Delsarte–Yudin bounds for 116 axes on ℝP⁷ with the frame potential (1 − r²)⁶

N = 116 undirected axes in ℝ⁸ act as classical particles. Two at an angle θ have the distance r = sin θ. The energy E sums (1 − r²)⁶ over all 6670 pairs, and E₀ is its minimum.

Bounds are rounded outwards (lower ones down, upper ones up). Gaps come from the printed bounds.

With t = cos²θ, a pair has f(t) = t⁶. The zonal polynomials of ℝP⁷ are P₁ = (8t − 1)/7, P₂ = (40t² − 20t + 1)/21, P₃ = (896t³ − 840t² + 180t − 5)/231, P₄ = (3840t⁴ − 5376t³ + 2240t² − 280t + 5)/429, … By the addition theorem, each structure factor S_k = 1 + (1/58) Σ_pairs P_k(t) is a sum of squares. For h = Σ c_k P_k,
E = 6728 c₀ − 58 h(1) + Σ_pairs (f − h) + 58 Σ_(k≥1) c_k S_k,
so E₀ ≥ 6728 c₀ − 58 h(1) if h ≤ f and c₁, c₂, … ≥ 0.

Where should h touch f? The uniform moments are ⟨t^j⟩ = 1/8, 3/80, 1/64, … If S₁ to S_m vanished, a particle's 115 partners would have Σ t^j = 116⟨t^j⟩ − 1 = 27/2, 67/20, 13/16, … up to j = m. Rule m, the Gauss or Radau quadrature for these sums, puts w partners at each root t of a polynomial. As f's derivatives are nonnegative, its Hermite interpolant there is an h ≤ f. Each has c_k ≥ 0, and proves E₀ ≥ 58 Σ w f. The last column is the rule's own 1 + Σ w P_(m+1)(t), which no real configuration can make negative. All entries are calculated from the unrounded t and w.
m | polynomial | t (w) | f(t) | lower bound | S_(m+1)
1 | 230t − 27 | 0.117 (115) | 2.617×10⁻⁶ | 0.017 | −3.4
2 | t(270t − 67) | 0 (60.6), 0.248 (54.4) | 0, 0.0002335 | 0.7367 | 0.073
At m = 3, 800t² − 190t − 1 has a root outside (0, 1). Rule 2 has S₄ = 2.5, S₅ = 0.029, S₆ = 1.3, S₇ = 1.0, S₈ = 0.96, and nothing negative up to k = 14, so by duality those degrees add nothing.

For an explicit h of degree 2, round the nodes to 0, 0.25, 0.25 (doubled where h is tangent). Calculated unrounded and shown to 8 decimals, f's divided differences are
order 0: 0, 0.00024414, 0.00024414
order 1: 0.00097656, 0.00585938
order 2: 0.01953125
h = 0.00097656t + 0.01953125t(t − 0.25)
= −0.00390625t + 0.01953125t²
= 0.00024414 + 0.00512695 P₁ + 0.01025391 P₂.
Here f − h = t(t − 0.25)² f⁽³⁾(ξ)/6 ≥ 0, h(1) = 0.015625 and E₀ ≥ 0.736.

The best of 1000 numerical descents has, numerically, 6 kinds of site (40 + 30 + 20 + 10 + 10 + 6), with t from 0 to 0.265. Its verified energy gives 0.7367 ≤ E₀ ≤ 0.7631. Relative to the upper bound, the gap is 98% at degree 1 and 3.5% at 2.

Of the remaining gap of 0.0264, Σ (f − h) supplies 12.8% (all shares are uncertified, and from unrounded values). Here the trial's pairs are assigned to the relaxed optimum's nearest shell in t:
r | partners, relaxed | partners, trial | share of gap
0.867 | 54.4 | 54.17 | 10.7%
1.000 | 60.6 | 60.83 | 2.1%
The S_k supply 87.2%. Forbidding P_k at degree 2 adds the last column to the relative gap. A 0 means zero within the solvers' tolerance.
k | c_k | relaxed S_k | trial S_k | share of gap | loss
1 | 0.00500 | 0 | 0.026 | 28.2% | 97%
2 | 0.00995 | 0 | 0.027 | 59.0% | 94%

No slack term can exceed the gap, so a ground state has every r ≥ 0.66 (by interval bounds on the last f − h; the trial's least is 0.857) and S₁ ≤ 0.0264/(58c₁) ≤ 0.092.